Error bounds on the S–H spin correlation in disulfane

Disulfane, HSSH, is a chain H–S–S–H with dihedral angle τ (0° is cis), with its middle bond along z. It has S–H = 1.36 Å, S–S = 2.10 Å, ∠HSS = 98° and τ = 90°. Ĥ is the Coulomb Hamiltonian of 14 electrons (20 more are frozen) in 10 orbitals: 6a² 6b² 7a² 7b² 8a² 8b² 9a² of Hartree–Fock (RHF) in cc-pVDZ, and the 3 virtual combinations closest to the STO-3G space. Its rounded integrals define a finite-basis problem, not the continuum one. Energies are in mEh, with totals counted from E(RHF) = −796.223 Eh. The Fock levels are 6a −1049 (89% on S), 6b −886 (79% on S), 7a −590 (65% on S), 7b −546 (76% on S), 8a −473 (100% on S), 8b −385 (95% on S), 9a −382 (96% on S), 9b 221 (100% on S), 10a 388 and 10b 391 (51% on H). Percentages are uncertified weights of orbitals on sets of like atoms and, below, of vectors in excitations i → a of the RHF determinant (only the largest are listed).

ψ is the lowest of 2500 ¹A states (in C₂), and A is the S–H spin correlation, the scalar product of the valence spins on the two atoms, averaged over the 2 such bonds. Operators are projected on these states. Atomic orbitals are the valence STO-3G functions, projected on the active orbitals and Löwdin-orthogonalized. Enclose ⟨A⟩ in ψ from the means E, a and standard deviations σ, Δ of Ĥ, A in trial states φ: configuration interaction truncated by excitation rank. A sharp floor under the second level may be used. Bounds are rounded outwards. Widths are taken from the printed bounds; other table entries, intermediate steps and diagnostics use unrounded values.

As an exception, ratios quoted in the text come from the printed numbers. Bounds on sin θ and the margin after ± are rounded up, and the worst-case cos θ down.

On the ¹A states, verified factorizations give A₋ = −1 ≤ A ≤ A₊ = 0.5. The determinant's Δ² = 0.307² is 12% 7a 7b → 10a 10b, 11% 6b 7a → 10a 10b and 4.6% 6a 7b → 10a 10b, and its σ² = 268² is 12% 7a 7b → 10a 10b, 8.4% 8a² → 9b² and 5.4% 6a 6b → 10a 10b. The second ¹A level (92% 8b → 9b), rounded down, is β = 218. A verified Cholesky factorization of Ĥ − β plus a rank-one term proves that only ψ lies below it (this step needs the whole matrix, and is not timed below).

Write ψ = φ cos θ + χ sin θ, with χ ⊥ φ. Any admixture of levels above β adds to the spread of φ's energy, so (Temple, Eckart) tan θ ≤ σ/(β − E), which for CISD is 63.46/(218 + 53.6): at worst, sin θ = 0.2276 and cos θ = 0.9737. If B ⪰ 0 has mean b in φ, Cauchy–Schwarz gives ⟨B⟩ ≥ ⟨ψ|B|φ⟩²/b ≥ (b cos θ − Δ sin θ)²/b for a positive bracket (Weinhold). Here a = −0.447 and Δ = 0.3175. For B = A + 1 the bracket is 0.553×0.9737 − 0.3175×0.2276 = 0.466, so ⟨A⟩ ≥ −1 + 0.466²/0.553 ≈ −0.61. For B = 0.5 − A the bracket is 0.947×0.9737 − 0.3175×0.2276 = 0.850, so ⟨A⟩ ≤ 0.5 − 0.850²/0.947 ≈ −0.26. Without Δ, the bound a ± (A₊ − A₋) sin θ = −0.447 ± 0.342 is 2.0 times as wide.

The same steps for each trial state, with the milliseconds taken to find it, give:
φ | dimension | ms | E | σ | a | Δ | sin θ ≤ | lower | upper
RHF | 1 | <0.1 | 0.0 | 268 | −0.369 | 0.307 | 0.777 | −0.96 | 0.39
CISD | 132 | 1 | −53.6 | 63.5 | −0.447 | 0.317 | 0.228 | −0.61 | −0.26
CISDT | 596 | 23 | −53.8 | 60.1 | −0.447 | 0.318 | 0.216 | −0.60 | −0.27
CISDTQ | 1514 | 360 | −55.3 | 7.37 | −0.452 | 0.321 | 0.0270 | −0.470 | −0.433
CISDTQ5 | 2246 | 1200 | −55.3 | 6.16 | −0.452 | 0.321 | 0.0226 | −0.467 | −0.437

The RHF value, −0.3688, is first excluded by CISDTQ, and CISDTQ5 proves that correlation in this space lowers ⟨A⟩ by 0.068 to 0.099. ⟨A⟩ is negative, as CISD is the first to prove. The width at CISDTQ5 is 36% of 0.0832, the distance from RHF's −0.3688 to the uncertified true −0.4520.

Diagonalization (uncertified) gives E₀ = −55.32 and ⟨A⟩ = −0.4520, and locates the slack. For some of the trial states, the table compares the bound on sin θ that an exact E₀ would allow with the true value, and then shows what the error χ is made of and how much it changes ⟨A⟩:
φ | E − E₀ | Eckart's √((E − E₀)/(β − E₀)) | true sin θ | χ | unsigned cosine of χ and (A − a)φ | linear term, sin 2θ ⟨χ, Aφ⟩ | ⟨A⟩ − a
CISD | 1.7 | 0.080 | 0.029 | 77% quadruples | 0.25 | −0.0046 | −0.0046
CISDT | 1.5 | 0.074 | 0.026 | 93% quadruples | 0.27 | −0.0045 | −0.0045
CISDTQ | 0.016 | 0.0076 | 0.0022 | 62% 6-fold excitations | 0.046 | −6.4×10⁻⁵ | −6.3×10⁻⁵
CISDTQ5 | 0.010 | 0.0062 | 0.0017 | 99% 6-fold excitations | 0.046 | −5.0×10⁻⁵ | −5.0×10⁻⁵

At CISDT, the bound on sin θ is 8.3 times the truth: it allows for an error only 273 above E₀, while the root-mean-square excitation is 2310. For CISDT, (A − a)φ is 94% doubles and χ mainly quadruples, and taking the two as parallel overstates the linear term 3.7-fold.

With CISDTQ5's sin θ ≤ 0.0226, other observables are bounded too:
observable | range | RHF | a | Δ | lower | upper
valence s population of S, the number of electrons in that atomic orbital, averaged over the 2 such atoms | [0, 2] | 1.813 | 1.820 | 0.282 | 1.806 | 1.833
double occupancy of H, n↑n↓ in its atomic 1s orbital, averaged over the 2 such atoms | [0, 1] | 0.246 | 0.199 | 0.281 | 0.186 | 0.212

Varying S–S, with new orbitals, CISDTQ5 gives:
S–S | β − E | σ | sin θ ≤ | range | a | Δ | lower | upper
1.80 Å | 397 | 4.47 | 0.0113 | [−1, 0.5] | −0.439 | 0.320 | −0.447 | −0.431
2.10 Å | 273 | 6.16 | 0.0226 | [−1, 0.5] | −0.452 | 0.321 | −0.467 | −0.437
2.50 Å | 149 | 9.16 | 0.0612 | [−1, 0.5] | −0.461 | 0.328 | −0.502 | −0.417
2.80 Å | 96 | 11.7 | 0.121 | [−1, 0.5] | −0.47 | 0.334 | −0.55 | −0.37
3.40 Å | 47 | 16.2 | 0.324 | [−1, 0.5] | −0.47 | 0.343 | −0.72 | −0.17